Boundary terms in a cluster bound for the ionic t–V model on the chain at n = 1/2

Spinless fermions move on an infinite one-dimensional lattice with sites A and B in each cell. Each cell's bonds, with the far end's cell offset in brackets, are A–B, B–A(1). Each site has two bonds.

  H = Σ_bonds [−t T_ij + V q_i q_j] + Σ_sites ε q_i,

with T_ij = c†_i c_j + h.c. and q_i = n_i − ½. Here t = 1 and V = 1; ε = −0.25 on A; ε = 0.25 on B. There are n = 1/2 fermions per site, or 1 per cell, and e is the ground-state energy per site.

Take the cluster A0 B0 A1 B1 A2 B2, with sites numbered 1 to 6 in that order. Sites are named by position, so B1 is site B of cell 1. Which equalities between the means of equivalent operators raise its lower bound on e most, starting from equal weights?

Bounds are rounded outwards (lower ones down, upper ones up). Gaps and percentages come from the printed numbers.

Averaging a ground state over the lattice's symmetries keeps its energy and gives equivalent terms equal means. So if a cluster operator h has the same total coefficient, for each type of term, as one cell of H − μ Σ q_i, then 2e = ⟨h⟩, which is at least the lowest level λ of h over all sectors of particle number. Each bound has its own best μ, and a cluster's means refer to a mixture of the lowest states of h with the right density. The cluster has the bonds 12 23 34 45 56. Equal weights give
  h = −0.4(T_12 + T_23 + T_34 + T_45 + T_56) + 0.4(q_1 q_2 + q_2 q_3 + q_3 q_4 + q_4 q_5 + q_5 q_6) − (1/12)(q_1 + q_3 + q_5) + (1/12)(q_2 + q_4 + q_6) − μ[(1/3)(q_1 + q_2 + q_3 + q_4 + q_5 + q_6)],
and e ≥ −0.8602 at μ ≈ 0.00. The largest sector has 20 states. Some of the means that should agree are (uncertified)
  q_1 0.180, q_3 0.165, q_5 0.132;
  q_2 −0.132, q_4 −0.165, q_6 −0.180;
  T_12 0.848, T_23 0.432, T_34 0.759, T_45 0.432, T_56 0.848;
  q_1 q_2 −0.210, q_2 q_3 −0.090, q_3 q_4 −0.183, q_4 q_5 −0.090, q_5 q_6 −0.210.

Upper bounds come from trial states. Uncorrelated sites, filled at random so as to minimize just the on-site terms, have energy −0.375. A Hartree–Fock state with about equal densities on equivalent sites gives e ≤ −0.7824. A matrix-product state of bond dimension 16 gives e ≤ −0.7868. A gap is the distance from a lower bound to −0.7868, relative to the energy −0.375 + 0.7868 = 0.4118 gained over the uncorrelated sites.

If operators F and G are equivalent in the lattice, a multiple of F − G may be added to h, and the best one forces ⟨F⟩ = ⟨G⟩. For the five types of operator whose means disagree most, among simple ones on up to three orbitals, imposing just the most violated relation gives
  T_56 − T_23, with mean 0.416: e ≥ −0.8371;
  T_25 − T_14, with mean 0.227: e ≥ −0.8543;
  q_2 q_3 − q_1 q_2, with mean 0.120: e ≥ −0.8397;
  q_6 T_35 − q_2 T_35, with mean 0.100: e ≥ −0.8517;
  q_1 T_24 − q_5 T_24, with mean 0.100: e ≥ −0.8517.
Each step below makes such trials and keeps the best, reoptimizing all coefficients. An arrow is a translation, and ~ another symmetry.
step | F | G | their sites | ⟨F⟩, ⟨G⟩ before | both after | lower bound | its rise as a share of the starting gap
1 | T_56 | T_23 | A2 B2 ~ B0 A1 | 0.848, 0.432 | 0.627 | −0.8371 | 31%
2 | q_2 | q_6 | B0 → B2 | −0.131, −0.335 | −0.168 | −0.8225 | 20%
3 | T_25 | T_36 | B0 A2 ~ A1 B2 | −0.137, −0.363 | −0.231 | −0.8168 | 7.8%
4 | q_1 | q_5 | A0 → A2 | 0.241, 0.118 | 0.156 | −0.8135 | 4.5%
5 | q_4 T_13 | q_6 T_35 | B1 A0 A1 → B2 A1 A2 | 0.126, 0.076 | 0.099 | −0.8109 | 3.5%
6 | T_25 | T_14 | B0 A2 ~ A0 B1 | −0.255, −0.320 | −0.280 | −0.8101 | 1.1%
7 | q_6 T_45 | q_4 T_23 | B2 B1 A2 → B1 B0 A1 | −0.096, −0.114 | −0.102 | −0.8100 | 0.1%
8 | q_4 T_12 | q_6 T_34 | B1 A0 B0 → B2 A1 B1 | −0.080, −0.091 | −0.086 | −0.8099 | 0.1%
9 | q_3 T_45 | q_1 T_23 | A1 B1 A2 → A0 B0 A1 | 0.106, 0.101 | 0.103 | −0.8098 | 0.1%
10 | T_13 | T_35 | A0 A1 → A1 A2 | −0.050, −0.053 | −0.053 | −0.8098 | 0%

Steps 3, 5, 6, 7, 8, 9 and 10 bring in operators that h did not contain. Rounded to three decimals, the final certificate, at μ = −0.233, adds to h
  0.256(T_56 − T_23) + 0.387(q_2 − q_6) + 0.099(T_25 − T_36) + 0.233(q_1 − q_5) + 0.089(q_4 T_13 − q_6 T_35) + 0.045(T_25 − T_14) + 0.175(q_6 T_45 − q_4 T_23) − 0.038(q_4 T_12 − q_6 T_34) + 0.087(q_3 T_45 − q_1 T_23) + 0.06(T_13 − T_35).
With 0, 1, 2, … fermions the lowest levels are about 0.27, −0.88, −1.593, −1.619, −1.55, −0.96, 0.73. The proved minimum gives e ≥ −1.6195/2 ≥ −0.8098.

Optimizing the weights of H's terms imposes 12 relations and gives −0.8098. Whole families add next to nothing to that. The trials were of T_ij, q_i q_j, q_k T_ij and q_k q_i q_j, alone and in combination.

The gap 0.0230 of the best bound splits among the terms of H by the difference of their uncertified means:
term | coefficient per site | mean in the bound | in the best trial state | part of the gap
q_i on A | −0.125 | 0.1565 | 0.2190 | −0.008
q_i on B | 0.125 | −0.1565 | −0.2190 | −0.008
T_ij | −1 | 0.6277 | 0.5871 | 0.041
q_i q_j | 1 | −0.1429 | −0.1450 | −0.002

Result: −0.8098 ≤ e ≤ −0.7868, a gap of 5.6%. The lower bound comes from step 10, as worked above. The best mean-field energy found, −0.7824, is too high by 0.0044 to 0.0274.